Inner projections for two particles in a two-dimensional trap, with softened dipolar repulsion

Two particles in ℝ² have H = ½(p₁² + p₂² + r₁² + r₂²) + V in oscillator units, with V = 30/(1 + r³) at distance r. E is the lowest level with relative angular momentum 5 (as for polarized fermions) and an unexcited centre of mass.

Bounds are rounded outwards (lower ones down, upper ones up). Gaps come from the printed numbers.

Write the state as f(r) times the free r⁵ exp(−r²/4). On f, H = 7 + K + V, and means ⟨…⟩ have the weight r¹¹ exp(−r²/2). Here Krᵏ = k rᵏ − k(k + 10) rᵏ⁻², so Kr² = −24 + 2r² and Kr³ = −39r + 3r³. Its levels are 0, 2, 4, … ⟨Krᵏ⟩ = 0 and ⟨r⟩ = μ = (693/256)√(π/2) ≈ 3.392761 give ⟨r²⟩ = 12, ⟨r³⟩ = 13μ, ⟨r⁴⟩ = 168, ⟨r⁵⟩ = 195μ, ⟨r⁶⟩ = 2688, ⟨r⁷⟩ = 3315μ, ⟨r⁸⟩ = 48384 and ⟨r⁹⟩ = 62985μ.

Schwarz's inequality gives V ≥ |g⟩⟨g|/⟨g²/V⟩ for any g. Choosing g = (K − ε)f makes this weaker repulsion solvable: it lifts as many of K's levels above ε as the quadratic form G = ⟨fg⟩ + ⟨g²/V⟩ has negative directions. Try f = 1, with Kf = 0 and 1/V = (1 + r³)/30:
⟨(1 + r³)f²⟩ = ⟨1 + r³⟩ = 1 + 13μ.
So G ≈ 1.5035ε² − ε, negative from 0 to 0.665. Hence E − 7 ≥ 0.665.

At ε = 0.819, one level must be lifted:
f = 1 + 0.37r² − 0.034r³
g = −9.699 + 1.326r + 0.43697r² − 0.074154r³
⟨fg⟩ ≈ ⟨−9.699 + 1.326r − 3.15166r² + 0.746232r³ + 0.116595r⁴ − 0.042294r⁵ + 0.00252124r⁶⟩ ≈ −11.7231
⟨g²/V⟩ ≈ ⟨3.13569 − 0.857392r − 0.223936r² + 3.22226r³ − 0.857582r⁴ − 0.226096r⁵ + 0.0867594r⁶ − 0.000190454r⁷ − 0.0021602r⁸ + 0.000183294r⁹⟩ ≈ 11.7207.
G ≈ −0.0024 < 0, so E − 7 ≥ 0.819. Bazley's projection on 1, 2, 4, 8 and 16 of K's eigenfunctions gives 0.665, 0.797, 0.8204, 0.821829 and 0.82184428.

Building f from the first n of 1, r², r³, …, with Rayleigh–Ritz in the same, encloses E − 7. Gaps are relative to V's shift of this level, about 0.822.
n | lower | upper | gap | time
2 | 0.797 | 0.830 | 4.0% | 7 ms
3 | 0.8191 | 0.8224 | 0.40% | 9 ms
4 | 0.82161 | 0.82187 | 0.032% | 10 ms
6 | 0.8218431 | 0.8218449 | 0.00022% | 20 ms
8 | 0.82184368 | 0.82184450 | 0.00010% | 30 ms
12 | 0.8218444034 | 0.8218444054 | 2.4×10⁻⁷% | 60 ms
So 7.8218444034 ≤ E ≤ 7.8218444054.